26 free fermions in a polyomino of 14 squares

· · · A ·
B C D E F
G H I J K
L M · N ·

A to N are unit squares. Spinless fermions fill the lowest 26 levels λₙ of the continuum −∇² in their union, which has hard walls. Bound each level and the total energy. Which level is sin πx sin πy?

Bounds are rounded outwards (lower ones down, upper ones up). Gaps and percentages come from the printed bounds.

With area 14, the Li–Yau bound on the sum is 2π×26²/14 ≥ 303.3. Cutting the region into rectangles, and freeing each side that isn't entirely wall, lowers every level. A rectangle's levels are π² times the sum of (half-waves/length)² along x and y:

piece | size | hard on | levels/π²
A | 1×1 | left, right, top | 1 + (1/2)² = 5/4; too high: 1 + (3/2)² = 13/4
BCGHLM | 2×3 | left, bottom, top | (1/4)² + (1/3)² = 25/144; (1/4)² + (2/3)² = 73/144; (3/4)² + (1/3)² = 97/144; (3/4)² + (2/3)² = 145/144; (1/4)² + 1 = 17/16; (3/4)² + 1 = 25/16; (5/4)² + (1/3)² = 241/144; (1/4)² + (4/3)² = 265/144; (5/4)² + (2/3)² = 289/144; (3/4)² + (4/3)² = 337/144; too high: (5/4)² + 1 = 41/16
DI | 1×2 | bottom, top | 0 + (1/2)² = 1/4; 0 + 1 = 1; 1 + (1/2)² = 5/4; 1 + 1 = 2; 0 + (3/2)² = 9/4; too high: 1 + (3/2)² = 13/4
EFJK | 2×2 | right | (1/4)² + 0 = 1/16; (1/4)² + (1/2)² = 5/16; (3/4)² + 0 = 9/16; (3/4)² + (1/2)² = 13/16; (1/4)² + 1 = 17/16; (3/4)² + 1 = 25/16; (5/4)² + 0 = 25/16; (5/4)² + (1/2)² = 29/16; (1/4)² + (3/2)² = 37/16; too high: (5/4)² + 1 = 41/16
N | 1×1 | left, right, bottom | 1 + (1/2)² = 5/4; too high: 1 + (3/2)² = 13/4

Hard partitions raise every level:

piece | size | levels/π²
A, N | 1×1 | 1 + 1 = 2; too high: 1 + 2² = 5
BCGHLM | 2×3 | (1/2)² + (1/3)² = 13/36; (1/2)² + (2/3)² = 25/36; 1 + (1/3)² = 10/9; (1/2)² + 1 = 5/4; 1 + (2/3)² = 13/9; 1 + 1 = 2; (1/2)² + (4/3)² = 73/36; (3/2)² + (1/3)² = 85/36; (3/2)² + (2/3)² = 97/36; 1 + (4/3)² = 25/9; (1/2)² + (5/3)² = 109/36; (3/2)² + 1 = 13/4; too high: 1 + (5/3)² = 34/9
DEFIJK | 3×2 | (1/3)² + (1/2)² = 13/36; (2/3)² + (1/2)² = 25/36; (1/3)² + 1 = 10/9; 1 + (1/2)² = 5/4; (2/3)² + 1 = 13/9; 1 + 1 = 2; (4/3)² + (1/2)² = 73/36; (1/3)² + (3/2)² = 85/36; (2/3)² + (3/2)² = 97/36; (4/3)² + 1 = 25/9; (5/3)² + (1/2)² = 109/36; 1 + (3/2)² = 13/4; too high: (5/3)² + 1 = 34/9

Crouzeix–Raviart levels μₙ on triangles of diameter at most h give 1/λₙ ≤ 1/μₙ + (0.1893h)² (Liu). This proves λ₂₈ ≥ 32.4, which lets the Lehmann–Goerisch method turn 27 piecewise polynomial Ritz functions into lower bounds. Level by level, there are four lower bounds and two upper ones:

n | ≥ cut | ≥ enclosing 5×4 box | ≥ Liu | ≥ Lehmann | ≤ Ritz | ≤ partitioned
1 | 0.61 | 1.01 | 2.35 | 2.36832 | 2.36833 | 3.57
2 | 1.71 | 2.19 | 3.18 | 3.20274 | 3.20275 | 3.57
3 | 2.46 | 2.86 | 5.25 | 5.27214 | 5.27215 | 6.86
4 | 3.08 | 4.04 | 6.70 | 6.72349 | 6.72350 | 6.86
5 | 5.00 | 4.16 | 7.99 | 8.08699 | 8.08704 | 10.97
6 | 5.55 | 5.94 | 8.33 | 8.37899 | 8.37901 | 10.97
7 | 6.64 | 6.02 | 10.54 | 10.61296 | 10.61298 | 12.34
8 | 8.01 | 6.93 | 11.33 | 11.40683 | 11.40684 | 12.34
9 | 9.86 | 7.13 | 12.68 | 12.76150 | 12.76152 | 14.26
10 | 9.93 | 8.78 | 13.29 | 13.39933 | 13.39937 | 14.26
11 | 10.48 | 9.10 | 13.94 | 14.04492 | 14.04496 | 19.74
12 | 10.48 | 10.26 | 14.97 | 15.06830 | 15.06832 | 19.74
13 | 12.33 | 10.48 | 16.37 | 16.50292 | 16.50295 | 19.74
14 | 12.33 | 11.44 | 17.01 | 17.12864 | 17.12866 | 19.74
15 | 12.33 | 11.86 | 19.40 | 19.58668 | 19.58673 | 20.02
16 | 15.42 | 12.33 | 19.60 | 19.73920 | 19.73921 | 20.02
17 | 15.42 | 13.42 | 20.95 | 21.17955 | 21.17961 | 23.31
18 | 15.42 | 14.82 | 21.21 | 21.43882 | 21.43889 | 23.31
19 | 16.51 | 15.42 | 22.68 | 22.90360 | 22.90375 | 26.60
20 | 17.88 | 15.81 | 23.49 | 23.75574 | 23.75589 | 26.60
21 | 18.16 | 16.18 | 25.12 | 25.45920 | 25.45948 | 27.42
22 | 19.73 | 16.67 | 26.14 | 26.44806 | 26.44852 | 27.42
23 | 19.80 | 17.00 | 27.39 | 27.74007 | 27.74049 | 29.89
24 | 22.20 | 18.97 | 28.23 | 28.55985 | 28.56072 | 29.89
25 | 22.82 | 19.73 | 28.60 | 28.95588 | 28.95684 | 32.08
26 | 23.09 | 19.76 | 29.38 | 29.76967 | 29.77083 | 32.08

Below, bracketing sums the cut and partitioned columns, and the finer Liu row and the last row sum theirs. The other rows are separate runs. Rows with a polynomial degree use Lehmann–Goerisch and Ritz, on meshes that are plain or graded towards the re-entrant corners. Liu's totals are compared with the last upper bound.

method | size | total ≥ | total ≤ | gap/upper | time
bracketing | 5 and 4 pieces | 317 | 494 | 36% | –
Liu, h = 0.35 | 632 edges | 384.9 | – | 13% | 70 ms
Liu, h = 0.088 | 10592 edges | 436.1 | – | 1.0% | 1.7 s
degree 2 | 185 functions | 335 | 461 | 27% | 20 ms
degree 3 | 445 functions | 433.2 | 441.9 | 2.0% | 40 ms
degree 3, graded | 955 functions | 436.9 | 441.2 | 0.97% | 70 ms
degree 5, graded | 4201 functions | 440.4943 | 440.4994 | 0.0012% | 0.4 s

The function sin πx sin πy vanishes on every grid line, so 2π² = 19.739… is an exact level. Only the enclosure of λ₁₆ contains it, so it is that level, and simple. It has 14 nodal domains, where Courant's theorem allows 16.